Delsarte–Yudin bounds for 26 particles on the sphere S⁵ with the long-range repulsion −r³

N = 26 classical particles lie on the unit sphere in ℝ⁶, and r is the chord between two. The energy E sums −r³ over all 325 pairs, and E₀ is its minimum. Particles may coincide.

Bounds are rounded outwards (lower ones down, upper ones up) after allowing for numerical error, which can move even a round value. Gaps and the slack on the trial come from the printed bounds.

With t = x·y = 1 − r²/2, a pair has f(t) = −(2 − 2t)^(3/2). The zonal polynomials of S⁵ are P₁ = t, P₂ = (6t² − 1)/5, P₃ = (8t³ − 3t)/5, P₄ = (80t⁴ − 48t² + 3)/35, P₅ = (24t⁵ − 20t³ + 3t)/7, … By the addition theorem, each structure factor S_k = 1 + (1/13) Σ_pairs P_k(t) is a sum of squares. For h = Σ c_k P_k,
E = 338 c₀ − 13 h(1) + Σ_pairs (f − h) + 13 Σ_(k≥1) c_k S_k,
so E₀ ≥ 338 c₀ − 13 h(1) if h ≤ f and c₁, c₂, … ≥ 0. Numerically f = −3.01 + 4.17 P₁ − 0.926 P₂ − 0.136 P₃ − 0.0452 P₄ − 0.0201 P₅ − 0.0105 P₆ + … The negative P₂ term rules out h = f.

Linear programs find h, and interval arithmetic proves h ≤ f. The dual optimum (uncertified) gives a particle w partners at each contact point t, and its first negative S_k shows the least degree worth trying next.
degree | t (w) with w ≥ 0.01 | f(t) | lower bound | next S_k ≤ −0.002 (k ≤ 14) | seconds
1 | −1 (13), 1 (12) | −8, 0 | −1352.00001 | – | 0.01

The best of 300 descents puts the particles on 2 sites, to within r = 0.02: 2 sites holding 13. Pairs of sites lie at t = −1 (×1). Its S_k start 0, 26, 0, 26, 0, 26. Its verified energy gives −1352.00001 ≤ E₀ ≤ −1351.99999. Random positions average −978.3, so the correlation energy (the amount that the upper bound saves) is 373.7. Relative to the correlation energy, the gap is under 0.0001% at degree 1.

A short certificate is exactly
h = −4.0001 + 4 P₁,
with h ≤ f proved on 17 subintervals. It has h(1) = −0.0001 against f(1) = 0, so E₀ ≥ −1352.0325. Its slack on the trial is 0.0325. From unrounded values, the S_k supply under 0.1% of that. The table shares out the rest, assigning the trial's pairs to the nearest local minimum of f − h.
t | P₁ | f | h | pairs | share of slack
−1 | −1 | −8.0000 | −8.0001 | 169 | 52.0%
1 | 1 | 0 | −0.0001 | 156 | 48.0%

The same h gives E₀ ≥ −2.00005N² + 0.00005N for every N.
N | lower | trial's sites × occupancy | upper
24 | −1152.0276 | 2×12 | −1151.9999
25 | −1250.03 | 1×13 + 1×12 | −1247.99
26 | −1352.0325 | 2×13 | −1351.99999
27 | −1458.04 | 1×14 + 1×13 | −1455.99
28 | −1568.0378 | 2×14 | −1567.9999

Must particles come close? If all pairs have r ≥ r₀, h ≤ f is only needed there, and degree 14 gives E ≥ −1351.815 for r₀ = 0.02. That exceeds the upper bound, so every ground state has a pair with r < 0.02.